The best order of 4 unequal line charges in a linear harmonic trap

4 classical particles move on the x axis: 2 of kind A (charge q = 1, trap energy 0.5x² − 0.5x) and 2 of kind B (charge q = 4, trap energy 2x²). A pair at distance r adds −qq′ ln r. Find the order in the ground state, and enclose its energy E₀.

Bounds, including the cost of other orders, are rounded outwards (lower ones down, upper ones up), and the closest rival's energy down and its slack up. Percentages come from the printed bounds.

In a fixed order each pair energy is convex in x′ − x, so it lies above its tangent at trial positions, a constant force qq′/r. The particles then decouple. With G the net force on one from the others and the linear term, minimizing kx²/2 − Gx, where k = q, gives E ≥ E_trial − Σ (kx − G)²/(2k) for that whole order. Take BBAA at −1.9, 0.7, 2.5, 3.6. For each later particle, a row gives the distance, the pair energy and the force on that particle.
B₁ | 2.6, −15.2882, 6.154 | 4.4, −5.9264, 0.909 | 5.5, −6.819, 0.727
B₂ | 1.8, −2.3511, 2.222 | 2.9, −4.2588, 1.379
A₃ | 1.1, −0.0953, 0.909
particle | G | kx | slack
B₁ | −7.79 | −7.6 | 0.0045
B₂ | 2.553 | 2.8 | 0.0076
A₃ | 2.722 | 2.5 | 0.025
A₄ | 3.515 | 3.6 | 0.0036
The rows' pair energies sum to −28.0336 − 6.6099 − 0.0953, and the trap adds 14.7550. The minimum for BBAA is therefore in [−20.025, −19.983].

trial for BBAA | lower | upper | gap/(Σ_pairs qq′)
equal spacing 1.8 from −1.5, matched to the equilibrium | −24.3 | −17.8 | 20%
equilibrium rounded to 0.1 | −20.025 | −19.983 | 0.13%
equilibrium rounded to 0.01 | −19.998627 | −19.998542 | 0.00026%
equilibrium rounded to 0.001 | −19.99858213 | −19.99858141 | 2.2×10⁻⁶%
Here Σ_pairs qq′ = 33.

The closest rival, BABA, taken at −1.9, −0.2, 1.4, 3.4, has the unbalanced forces −0.356, 0.275, −0.252, 0.132, so it can't go below its energy less its slack, −18.490 − 0.071 = −18.561. Certifying all 6 orders at their equilibria, in interval arithmetic, took under 0.01 s.
rank | order | spacings | E, at least
1 | BBAA | 2.60, 1.88, 1.03 | −19.99858173
2 | BABA | 1.79, 1.53, 2.07 | −18.52
3 | ABBA | 1.72, 2.54, 2.10 | −17.45
4 | BAAB | 1.75, 0.81, 1.49 | −16.67
5 | ABAB | 1.71, 1.73, 1.55 | −15.67
6 | AABB | 0.94, 1.53, 2.54 | −14.44
The first equilibrium's energy is at most −19.99858172. So −19.99858173 ≤ E₀ ≤ −19.99858172, and the ground state is BBAA. Any other order costs at least 1.4 more, about 4.2% of Σ_pairs qq′.